Moment hierarchy for the spin-3/2 Heisenberg model on the doubly decorated honeycomb lattice, J = (1, −0.4)

Spins 3/2 sit on the infinite honeycomb lattice with two extra sites in a row on every bond. Its 2D cell has eight sites (A1, A2, B1 to B6), and B6(−1,0) is B6 shifted by (−1,0) cells. Each cell's nine bonds form two symmetry classes:
class 1, J₁ = 1: A1–B1, A1–B2, A1–B3, A2–B4, A2–B5, A2–B6 (making three-arm stars)
class 2, J₂ = −0.4: B1–B4, B2–B6(−1,0), B3–B5(0,−1) (making dimers)
H = Σ J Sᵢ·Sⱼ counts each bond once, with ħ = 1. Bound the ground-state energy per site, e.

Bounds and proved ranges are rounded outwards (lower ends down, upper ends up), and a tiny safety margin can shift even round values. Gaps and percentages come from the printed numbers.

Let c₁, c₂ be the means of ⟨S·S⟩ over each class. Then e = 0.75 c₁ − 0.15 c₂. Squares give a first bound. Their four-spin terms cancel by S×S = iS, and an unbonded pair is given its extreme S·S.
Let S be A1's spin, and L₁ the sum over B1, B2, B3. For U = −5.5 S − 1.5 L₁ + iS×L₁ and V = 8.3 + S·L₁,
  0 ≤ U†·U + V² = 182.3275 + 40.1 S·L₁ + 6L₁².
On average S·L₁ = 3c₁ and L₁² ≤ 24.75, so 120.3 c₁ ≥ −330.8275.
Multiplying by 0.006234 gives e ≥ −2.06238 + R, with the remainder R = 0.00005 c₁ − 0.15 c₂ (rounded away from zero). Since c₁ ≥ −15/4 and c₂ ≤ 9/4, R ≥ −0.33769. So e ≥ −2.4001.

Any state bounds e from above. These repeat a unit along the given cell vectors, perhaps with commuting or disjoint gates on top, so that interval arithmetic can evaluate them on the infinite lattice.
optimized unit | repeated by | e ≤
eight unentangled spins | (1,0) (0,1) | −2.025 + 10⁻⁶
eight spins with 9 commuting gates exp(−iθSᶻSᶻ), one a bond, in local axes | (1,0) (0,1) | −2.3010
two 8-site clusters | (1,0) (1,−2) | −2.3544
one 8-site cluster joined by two 2-site gates | (1,0) (0,1) | −2.3544

The matrix ⟨P†Q⟩ over any list of operators is positive semidefinite in every state. A ground state averaged over symmetries keeps its energy, so entries can be equated under translations and 12 point operations, and many vanish or coincide by spin symmetries and time reversal. Optimizing over the remaining entries, or moments, is a semidefinite program, whose dual certificate is verified in interval arithmetic. Lists are centred on A1 and B1, with 1 included, and reach is the sum of an operator's sites' distances from the centre, in bonds. For example, with A1, B1, B2 as sites 0 to 2, the matrix's real part, summed over components, includes
P \ Q | S₀ | S₁ | S₂ | iS₀×S₁ | iS₀×S₂
S₀ | 15/4 | c₁ | c₁ | −c₁ | −c₁
S₁ | c₁ | 15/4 | ⟨S₁·S₂⟩ | c₁ | 0
S₂ | c₁ | ⟨S₁·S₂⟩ | 15/4 | 0 | c₁
iS₀×S₁ | −c₁ | c₁ | 0 | 225/16 − c₁ − ⟨(S₀·S₁)²⟩ | (15/4)⟨S₁·S₂⟩ − Re⟨(S₀·S₁)(S₀·S₂)⟩
iS₀×S₂ | −c₁ | 0 | c₁ | (15/4)⟨S₁·S₂⟩ − Re⟨(S₀·S₁)(S₀·S₂)⟩ | 225/16 − c₁ − ⟨(S₀·S₂)²⟩

rung | operators added (how many at each centre) | moments | e ≥ | relative gap to −2.3544 | uncertified c₁, c₂ | seconds
1 | Sᵢ to reach 1 (4+3) | 4 | −3.3751 | 43% | −3.75, 3.75 | <0.1
2 | Sᵢ to reach 8 (52+48) | 80 | −3.3751 | 43% | −3.75, 3.75 | <0.1
3 | Sᵢ·Sⱼ on bonds to reach 15 (51+47) | 168 | −3.3751 | 43% | −3.75, 3.75 | 0.1
4 | Sᵢ×Sⱼ on bonds to reach 15 (51+47) | 336 | −2.4342 | 3.4% | −2.83, 2.09 | 0.3
5 | rank-2 SᵢSⱼ on bonds to reach 15 (51+47) | 336 | −2.4342 | 3.4% | −2.83, 2.09 | 0.5
6 | products of spins two steps apart to reach 8 (72+60) | 773 | −2.3679 | 0.57% | −2.74, 2.07 | 2
7 | three-spin products to reach 11 (72+56) | 1342 | −2.3582 | 0.16% | −2.74, 2.03 | 3
8 | products of spins two steps apart to reach 14 (180+156); three-spin products to reach 23 (240+224) | 3361 | −2.3582 | 0.16% | −2.74, 2.03 | 30
Rank 2 is the symmetric traceless part of the tensor product, and pairs two steps apart get all three products. Three-spin products live on connected triples, as Sᵢ(Sⱼ·Sₖ) and Sᵢ·(Sⱼ×Sₖ). The levels of a three-arm star require 3c₁ ≥ −8.25, but rungs 1, 2, 3, 4 and 5 have −11.25, −11.25, −11.25, −8.49 and −8.49. Rung 6 has −8.22.

Starting from rung 7's −2.3582, each group of operators is either dropped or extended by one shell, and the extensions' gains were used to choose rung 8:
operators | e ≥ if dropped | next reach (how many) | moments | e ≥ if extended
Sᵢ | −2.3793 | not run | – | –
Sᵢ·Sⱼ on bonds | −2.3647 | not run | – | –
Sᵢ×Sⱼ on bonds | −2.5201 | not run | – | –
rank-2 SᵢSⱼ on bonds | −2.3582 | not run | – | –
products of spins two steps apart | −2.3604 | 10 (90+90) | 1470 | −2.3582
three-spin products | −2.3679 | 12 (96+80) | 1595 | −2.3582
Dropping Sᵢ×Sⱼ on bonds costs most, 0.1619 or 4261% of that rung's gap. Adding products of spins two steps apart gained 0.0663 at first, but only 0.0022 of that is lost by dropping them now.

Rung 7 raises the −2.4001 worked out above to −2.3582, with a separate certificate that isn't printed. So −2.3582 ≤ e ≤ −2.3544, which is 0.3294 to 0.3332 below the unentangled state's −2.025. Quantum Monte Carlo on 800 sites at temperature 1/20 gives an uncertified −2.3566 ± 0.0005. Minimizing and maximizing a mean under rung 7 and e ≤ −2.3544 bounds it too.
symmetry-averaged mean | rung 8, uncertified | best trial state | proved range
c₁ | −2.738 | −2.741 | −2.748 to −2.720
c₂ | 2.031 | 1.993 | 1.957 to 2.095
S·S on A1–B4 (2 steps) | −1.815 | not run | −1.952 to −1.666
S·S on A1–A2 (3 steps) | 1.543 | not run | 1.336 to 1.727
S·S on A1–B5 (4 steps) | −1.732 | not run | −1.886 to −1.550

At other values of J₂, rung 7 and a state with commuting gates, its repeating unit and angles chosen afresh for each row, give these bounds, beside the rung's uncertified means:
J₂ | e ≥ | e ≤ | relative gap | c₁ | c₂ | S·S on A1–B4
−1 | −2.8271 | −2.7734 | 1.9% | −2.71 | 2.12 | −2.02
−0.8 | −2.6687 | −2.6150 | 2.1% | −2.72 | 2.10 | −1.96
−0.6 | −2.5122 | −2.4575 | 2.2% | −2.73 | 2.07 | −1.90
−0.2 | −2.2078 | −2.1456 | 2.9% | −2.75 | 1.98 | −1.70
0 | −2.0626 | −1.9915 | 3.6% | −2.75 | −0.04 | 0.04
0.4 | −2.4359 | −2.3329 | 4.4% | −2.71 | −2.70 | 1.91